A one-dimensional mixture of two Bose gases and two Fermi gases with contact repulsion

Spinless particles fill an infinite line, with ħ = 1, total density 1 and pair potentials λc δ(x − x′). We bound the ground-state energy per particle, E, at λ = 0.02, 0.2, 1 and 10.

Species | Density | Mass | c with A | c with B | c with C | c with D
A (boson) | 0.1 | 1 | 8 | 2 | 2 | 0
B (boson) | 0.1 | 2 | 2 | 2 | 1 | 2
C (fermion) | 0.4 | 2 | 2 | 1 | – | 2
D (fermion) | 0.4 | 1 | 0 | 2 | 2 | –

Bounds on E and e(γ) are rounded outwards (lower ones down, upper ones up). Gaps come from the printed numbers.

A Lieb–Liniger gas of density n, inverse mass μ and coupling g has the energy density μn³e(γ)/2, with γ = g/(μn). Here e rises from γ at weak coupling to π²/3, and is enclosed from its integral equation, at the unrounded γ. The lowest state of any symmetry is bosonic, so this is a lower bound for any set of species that share μ and g. Split H into such pieces, where the μ's of those that hold a species add to at most its 1/mass, and the g's of those that hold a pair to at most its λc. The pieces' energies add to a lower bound. Like fermions never meet, so their coupling counts as ∞.

λ | Piece | n | μ | g | γ | e(γ) ≥ | Energy
0.02 | BCD | 0.9 | 0.0073 | 0.02 | 3.04 | 1.363 | 0.00363
0.02 | AB | 0.2 | 0.31 | 0.02 | 0.323 | 0.2515 | 0.00031
0.02 | AC | 0.5 | 0.0076 | 0.04 | 10.5 | 2.346 | 0.00111
0.02 | CD | 0.8 | 0.0058 | 0.02 | 4.31 | 1.646 | 0.00244
0.02 | A | 0.1 | 0.6824 | 0.1 | 1.47 | 0.8480 | 0.00029
0.02 | C | 0.4 | 0.4793 | ∞ | ∞ | 3.289 | 0.05045
0.02 | D | 0.4 | 0.9869 | ∞ | ∞ | 3.289 | 0.10387
So E ≥ 0.1621. Unused coupling: AB 0.02, BD 0.02.
0.2 | BCD | 0.9 | 0.073 | 0.2 | 3.04 | 1.363 | 0.0363
0.2 | AB | 0.2 | 0.27 | 0.084 | 1.56 | 0.8847 | 0.0010
0.2 | AC | 0.5 | 0.071 | 0.4 | 11.3 | 2.393 | 0.0106
0.2 | BD | 0.5 | 0.022 | 0.116 | 10.5 | 2.347 | 0.0032
0.2 | CD | 0.8 | 0.058 | 0.2 | 4.31 | 1.646 | 0.0244
0.2 | A | 0.1 | 0.659 | 1.116 | 16.9 | 2.639 | 0.0009
0.2 | C | 0.4 | 0.298 | ∞ | ∞ | 3.289 | 0.0314
0.2 | D | 0.4 | 0.847 | ∞ | ∞ | 3.289 | 0.0891
So E ≥ 0.196. Unused coupling: AB 0.316, BD 0.084.
1 | BCD | 0.9 | 0.26 | 1 | 4.27 | 1.638 | 0.1552
1 | AC | 0.5 | 0.04 | 2 | 100 | 3.162 | 0.0079
1 | BD | 0.5 | 0.19 | 1 | 10.5 | 2.346 | 0.0279
1 | CD | 0.8 | 0.2 | 1 | 6.25 | 1.951 | 0.0999
1 | A | 0.1 | 0.96 | 6 | 62.5 | 3.089 | 0.0015
1 | D | 0.4 | 0.35 | ∞ | ∞ | 3.289 | 0.0368
So E ≥ 0.329. Unused coupling: AB 2.
10 | BCD | 0.9 | 0.42 | 10 | 26.5 | 2.846 | 0.4357
10 | BD | 0.5 | 0.0766 | 10 | 261 | 3.240 | 0.0155
10 | CD | 0.8 | 0.0766 | 10 | 163 | 3.210 | 0.0629
10 | A | 0.1 | 1 | 80 | 800 | 3.273 | 0.0016
10 | C | 0.4 | 0.0034 | ∞ | ∞ | 3.289 | 0.0004
10 | D | 0.4 | 0.4268 | ∞ | ∞ | 3.289 | 0.0449
So E ≥ 0.561. Unused coupling: AB 20, AC 20.

From above, a group of species shares one Lieb–Liniger wavefunction, with μ averaged over its particles and g over its pairs. Groups that overlap are independent, and add the mean field λc n n′ for each two of their species. Separate domains divide the line; n is then the density inside one, and its energy is weighted by its share.

λ | Group | Domain (share) | n | μ | g | γ | e(γ) ≤ | Energy
0.02 | A | 1 (1) | 0.1 | 1 | 0.16 | 1.60 | 0.9024 | 0.00045
0.02 | B | 1 (1) | 0.1 | 0.5 | 0.04 | 0.800 | 0.5372 | 0.00013
0.02 | C | 1 (1) | 0.4 | 0.5 | ∞ | ∞ | 3.290 | 0.05264
0.02 | D | 1 (1) | 0.4 | 1 | ∞ | ∞ | 3.290 | 0.10528
Mean field adds 0.01080, so E ≤ 0.1693.
0.2 | AB | 1 (1) | 0.2 | 0.75 | 0.7 | 4.67 | 1.7120 | 0.00514
0.2 | C | 1 (1) | 0.4 | 0.5 | ∞ | ∞ | 3.2899 | 0.05264
0.2 | D | 1 (1) | 0.4 | 1 | ∞ | ∞ | 3.2899 | 0.10528
Mean field adds 0.10400, so E ≤ 0.268.
1 | AC | 1 (0.92) | 25/46 | 0.6 | ∞ | ∞ | 3.290 | 0.1458
1 | D | 1 (0.92) | 10/23 | 1 | ∞ | ∞ | 3.290 | 0.1244
1 | B | 2 (0.08) | 1.25 | 0.5 | 2 | 3.20 | 1.404 | 0.0548
Mean field adds 0.3478, so E ≤ 0.673.
10 | A | 1 (0.51) | 10/51 | 1 | 80 | 408 | 3.258 | 0.0063
10 | D | 1 (0.51) | 40/51 | 1 | ∞ | ∞ | 3.290 | 0.4048
10 | B | 2 (0.09) | 10/9 | 0.5 | 20 | 36.0 | 2.954 | 0.0912
10 | C | 3 (0.4) | 1 | 0.5 | ∞ | ∞ | 3.290 | 0.3290
So E ≤ 0.832.

Method | λ = 0.02 | λ = 0.2 | λ = 1 | λ = 10
E ≥, pieces of one species (0.04 s per λ) | 0.1584 | 0.159 | 0.160 | 0.160
E ≥, pieces of up to two species (0.08 s) | 0.1615 | 0.189 | 0.298 | 0.488
E ≥, pieces of up to three species (0.1 s) | 0.1621 | 0.196 | 0.329 | 0.561
E ≥, pieces of up to four species (0.1 s) | 0.1621 | 0.196 | 0.329 | 0.561
E ≤, all independent | 0.1693 | 0.268 | 0.701 | 5.561
E ≤, one group | 1.2338 | 1.234 | 1.234 | 1.234
E ≤, all apart | 0.7021 | 0.874 | 1.051 | 1.170
E ≤, best grouping | 0.1693 | 0.268 | 0.673 | 0.832
best gap/upper bound | 4.3% | 27% | 51% | 33%